Borromean windows of AABC and its parts, in Yukawa wells

Particles move in the three-dimensional continuum at zero total momentum, with H = Σkᵢpᵢ² + gΣxᵢⱼ v(rᵢⱼ), p = −i∇ and v(r) = −exp(−r)/r. Here k = ħ²/2m is 1 for A, 1 for B and 1/3 for C, and x is 0 for AA, 1 for AB, 0.57 for AC and 0.33 for BC. Like particles are bosons. For AAB, AAC, ABC and AABC, numbered as written, bound the critical g above which H has negative spectrum. Which can be bound while none of their parts is?

Bounds are rounded outwards (lower ones down, upper ones up), which can only narrow a proved window. The table's ratios come from the printed bounds, and are also rounded outwards.

Counting nodes at zero energy shows that p² + gv first binds at g₀ ∈ [1.6798, 1.6799]. So a pair binds at g₀(kᵢ + kⱼ)/x, which is in [3.359, 3.360] for AB, [3.929, 3.930] for AC and [6.787, 6.788] for BC.
If the kinetic energy T is at least Σaᵢⱼpᵢⱼ², with each pᵢⱼ conjugate to rᵢⱼ, then H ≥ 0 for g ≤ g₀ min(a/x). The naive shares (kᵢ + kⱼ)/(number of bodies − 1) drop each pair's overall motion, and Hall and Post's (kᵢ + kⱼ)(mᵢ + mⱼ)/Σm do not. Better still, take a simplex with squared edges Dᵢⱼ, put (Dⱼₗ − Dᵢₗ)/2Dᵢⱼ of each spectator's pₗ into pᵢⱼ, match T whenever pᵢ = −pⱼ and the rest vanish, and tune D until a is nearly proportional to x. Shares and their equations are exact rationals, used unrounded, and decimals of a/x are rounded down. In the other direction, a trial state has negative energy above g = ⟨T⟩/⟨−Σxv⟩.

AAB. For AB, the naive a/x = 1 gives 1.679, and Hall and Post's 4/3 gives 2.239. Edges D₁₂ = 38 and D₁₃ = 26 give p₁₂ = (p₁ − p₂)/2 and p₁₃ = (p₁ − p₃)/2 − (3/13)p₂. Matching needs
a₁₂ + (361/338) a₁₃ = 2
(1/4) a₁₂ + (725/676) a₁₃ = 2
so T = (4/363) p₁₂² + (676/363) (p₁₃² + p₂₃²). Now a/x ≥ 1.862, and nothing binds up to 3.127. A Gaussian with ⟨r²⟩ ≈ (5.93, 4.05) has ⟨T⟩ ≤ 2.075 and ⟨Σxv⟩ ≤ −0.4102, so its energy is negative from g = 5.059.

AAC. For AC, the naive a/x = 1.169 gives 1.963, and Hall and Post's 1.871 gives 3.142. Edges D₁₂ = 61 and D₁₃ = 35 give p₁₂ = (p₁ − p₂)/2 and p₁₃ = (p₁ − p₃)/2 − (13/35)p₂. Matching needs
a₁₂ + 1.5188 a₁₃ ≈ 2
(1/4) a₁₂ + 1.0165 a₁₃ ≈ 1.333
so T ≈ 0.01260 p₁₂² + 1.309 (p₁₃² + p₂₃²). Now a/x ≥ 2.295, and nothing binds up to 3.855. A Gaussian with ⟨r²⟩ ≈ (7.07, 4.05) has ⟨T⟩ ≤ 1.459 and ⟨Σxv⟩ ≤ −0.2338, so its energy is negative from g = 6.241.

ABC. For AB, AC and BC, the naive a/x = (1, 1.169, 2.020) gives 1.679, and Hall and Post's (4/5, 1.871, 3.232) gives only 1.343. Edges D₁₂ = 46, D₁₃ = 41 and D₂₃ = 48 give p₁₂ = (p₁ − p₂)/2 + (7/92)p₃, p₁₃ = (p₁ − p₃)/2 + (1/41)p₂ and p₂₃ = (p₂ − p₃)/2 − (5/96)p₁. Matching needs
a₁₂ + 0.2262 a₁₃ + 0.3048 a₂₃ ≈ 2
0.1797 a₁₂ + a₁₃ + 0.2006 a₂₃ ≈ 1.333
0.3319 a₁₂ + 0.2750 a₁₃ + a₂₃ ≈ 1.333
so T ≈ 1.625 p₁₂² + 0.9335 p₁₃² + 0.5373 p₂₃². Now a/x ≥ (1.625, 1.637, 1.628), and nothing binds up to 2.729. A Gaussian with ⟨r²⟩ ≈ (4.14, 3.77, 4.35) has ⟨T⟩ ≤ 1.720 and ⟨Σxv⟩ ≤ −0.3891, so its energy is negative from g = 4.421.

AABC. For AB, AC and BC, the naive a/x = (2/3, 0.7797, 1.346) gives 1.119, and Hall and Post's (2/3, 1.559, 2.693) gives 1.119. Edges D₁₂ = 76, D₁₃ = 59, D₁₄ = 52 and D₃₄ = 49 give p₁₂ = (p₁ − p₂)/2, p₁₃ = (p₁ − p₃)/2 − (17/118)p₂ − (3/118)p₄, p₁₄ = (p₁ − p₄)/2 − (3/13)p₂ − (5/52)p₃ and p₃₄ = (p₃ − p₄)/2 − (1/14)(p₁ + p₂). Matching needs
a₁₂ + 0.8296 a₁₃ + 1.0680 a₁₄ ≈ 2
(1/4) a₁₂ + 1.1267 a₁₃ + 0.3735 a₁₄ + (16/49) a₃₄ ≈ 2
(1/4) a₁₂ + 0.2901 a₁₃ + 1.0725 a₁₄ + (9/49) a₃₄ ≈ 1.333
0.4504 a₁₃ + 0.3262 a₁₄ + a₃₄ ≈ 1.333
so T ≈ 0.01320 p₁₂² + 1.379 (p₁₃² + p₂₃²) + 0.7893 (p₁₄² + p₂₄²) + 0.4549 p₃₄². Now a/x ≥ (1.378, 1.384, 1.378), and nothing binds up to 2.314. A Gaussian with ⟨r²⟩ ≈ (5.56, 4.29, 3.83, 3.59) has ⟨T⟩ ≤ 2.664 and ⟨Σxv⟩ ≤ −0.7100, so its energy is negative from g = 3.753.

Sums of correlated Gaussians (their number and time in brackets) give upper bounds. A cluster also has negative spectrum once any part of it does, which gives the better upper bound 3.930 for AAC (from AC). The last column is the critical g relative to the g at which one of the cluster's pairs first binds, so it is at most 1.
cluster | critical g ≥ | ≤, small basis | ≤, large basis | ratio
AAB | 3.127 | 3.401 (8, 0.2 s) | 3.341 (32, 1.3 s) | [0.930, 0.995]
AAC | 3.855 | 3.949 (8, 0.1 s) | 3.935 (32, 1.2 s) | [0.980, 1.000]
ABC | 2.729 | 3.360 (8, 0.1 s) | 3.254 (32, 0.8 s) | [0.812, 0.969]
AABC | 2.314 | 2.973 (10, 0.3 s) | 2.921 (48, 5.6 s) | [0.688, 0.870]
AAB is bound with no bound part for 3.341 < g ≤ 3.359. For AAC no window below the pair's 3.929 is proved. ABC is bound with no bound part for 3.254 < g ≤ 3.359. AABC has negative spectrum before any pair does, but ABC is only excluded up to 2.729, so which of them binds first is undecided.